Cutting a C₁₃H₁₃ anion with one hexagon into fragments: lower bounds in the extended Hubbard model

The neutral parent is C₁₃H₁₃, with the SMILES [CH2]C(=C)C(=CC=C)c1ccccc1. Its 13 carbons, numbered in that order, have one π orbital each, and the 13 bonds are 1–2–3, 4–5–6–7, 8–9–10–11–12–13, 2–4, 4–8 and 8–13. The Hamiltonian is H = −t Σ hᵢⱼ + U Σ nᵢ↑nᵢ↓ + V Σ (nᵢ − 1)(nⱼ − 1), where hᵢⱼ = Σσ (c†ᵢσ cⱼσ + h.c.) hops along a bond. Here t = 1, U = 3 and V = 1 on the bonds, so energies are in units of t.

We bound E₀, the lowest energy of this finite lattice model with 14 π electrons, using interacting pieces of at most six atoms.

Bounds are rounded outwards (lower ones down, upper ones up, after a tiny safety margin that can shift even round values). Gaps and percentages come from the printed numbers.

From above, the best determinant found, with Sᶻ = 1, gives −7.573 and a matrix-product state of bond dimension 200 gives E₀ ≤ −8.414, with a hopping energy of −14.8. For a lower bound, put xᵢ = nᵢ − 1 and qᵢ = xᵢ²/2. Since Σxᵢ = 1, the on-site terms equal 3Σqᵢ + 1.5, and any multiple μ(Σxᵢ − 1) can be subtracted. If H is cut into pieces, E₀ is at least the sum of their lowest eigenvalues, each taken over all electron numbers N and spins S (Anderson's bound).

Start with the bonds. Each term is shared equally among those of the 13 pieces that contain it. Here μ = 2.4, which leaves a constant of 3.9. Like pieces share a row.

piece | how many | N, S | energy ≥
−h₁₂ + 3q₁ + q₂ − 2.4x₁ − 0.8x₂ + x₁x₂ | 2 | 2, 0 | −1.937
−h₂₄ + q₂ + q₄ − 0.8(x₂ + x₄) + x₂x₄ | 2 | 2, 0 | −2.001
−h₄₅ + q₄ + 1.5q₅ − 0.8x₄ − 1.2x₅ + x₄x₅ | 3 | 2, 0 | −1.914
−h₅₆ + 1.5(q₅ + q₆) − 1.2(x₅ + x₆) + x₅x₆ | 5 | 2, 0 | −1.766
−h₆₇ + 1.5q₆ + 3q₇ − 1.2x₆ − 2.4x₇ + x₆x₇ | 1 | 3, 1/2 | −1.701

So E₀ ≥ 3.9 − 2×1.937 − 2×2.001 − 3×1.914 − 5×1.766 − 1.701 = −20.249. The pieces' ground states disagree: ⟨q₂⟩ is 0.250 in {2, 4} but 0.274 in {2, 3} (the symmetry-averaged trial state has 0.196). Moving a little of a term to the piece where it contributes the higher energy raises the sum.

The next table tunes the shares, then adds a free-electron piece that spans the whole graph (its minimum is −Σ|one-electron levels|), and then lets overlapping pieces trade terms Sᵢ·Sⱼ, xᵢxⱼ and longer hops that cancel in the sum. Each entry has its own tuned μ. A piece that lies inside a larger one is dropped. A linking piece is a bond that those rings miss, with its neighbours if that makes at most six.

pieces | how many | atoms in each | equal | tuned | free piece | trades | gap/hopping energy | seconds
bonds | 13 | 2 | −20.212 | −19.772 | −12.414 | −12.414 | 27% | 1.3
stars (an atom and its neighbours) | 10 | 3–4 | −11.168 | −10.098 | −9.966 | −9.718 | 8.8% | 2.4
connected triples | 16 | 3 | −12.645 | −11.652 | −10.564 | −10.300 | 13% | 2.7
hexagons with linking pieces | 5 | 4–6 | −10.635 | −9.075 | −9.075 | −8.897 | 3.3% | 18
connected sets of four | 22 | 4 | −13.300 | −9.699 | −9.643 | −9.307 | 6.0% | 9.1
bonds with all their neighbours | 10 | 4–6 | −11.526 | −9.521 | −9.494 | −9.076 | 4.5% | 17

For the hexagons with linking pieces, the three steps remove 70%, 0% and 8% of the equal shares' gap.

Here is a whole certificate on the hexagons with linking pieces, with the shares from the column “tuned” rounded. Here μ = 0.9, which leaves a constant of 2.4. One piece is left with no terms. A piece's slack is its mean in the trial state less its bound.

piece | copies | N, S | energy ≥ | slack
−(h₁₂ + h₂₃) − 0.9h₂₄ − 0.4h₄₅ − 0.35h₄₈ + 3(q₁ + q₂ + q₃) + 1.65q₄ + 0.3q₅ + 0.05q₈ − 0.9(x₁ + x₂ + x₃) − 0.35x₄ − 0.15x₅ + x₁x₂ + x₂x₃ + 0.9x₂x₄ + 0.3(x₄x₅ + x₄x₈) | 1 | 6, 0 | −3.013 | 0.199
−0.1h₂₄ − 0.2h₄₅ − 0.65h₄₈ − 0.5(h₈₉ + h₈,₁₃) + 0.95q₄ + 0.25q₅ + 2.15q₈ + 0.15(q₉ + q₁₃) − 0.25(x₄ + x₈) − 0.1x₅ + 0.1x₂x₄ + 0.2x₄x₅ + 0.7x₄x₈ + 0.4(x₈x₉ + x₈x₁₃) | 1 | 6, 0 | −1.809 | 0.290
−0.4h₄₅ − (h₅₆ + h₆₇) + 0.4q₄ + 2.45q₅ + 3(q₆ + q₇) − 0.3x₄ − 0.65x₅ − 0.9(x₆ + x₇) + 0.5x₄x₅ + x₅x₆ + x₆x₇ | 1 | 4, 0 | −2.266 | 0.131
−0.5(h₈₉ + h₈,₁₃) − (h₉,₁₀ + h₁₀,₁₁ + h₁₁,₁₂ + h₁₂,₁₃) + 0.8q₈ + 2.85(q₉ + q₁₃) + 3(q₁₀ + q₁₁ + q₁₂) − 0.65x₈ − 0.9(x₉ + x₁₀ + x₁₁ + x₁₂ + x₁₃) + 0.6(x₈x₉ + x₈x₁₃) + x₉x₁₀ + x₁₀x₁₁ + x₁₁x₁₂ + x₁₂x₁₃ | 1 | 6, 0 | −4.432 | 0.086

So E₀ ≥ 2.4 − 3.013 − 1.809 − 2.266 − 4.432 = −9.120. The slacks add up to 0.706, which is this certificate's gap, and 41% of that lies in the piece on {2, 4, 5, 8, 9, 13}. The best entry in the table of all the cuts gives −8.897 ≤ E₀ ≤ −8.414.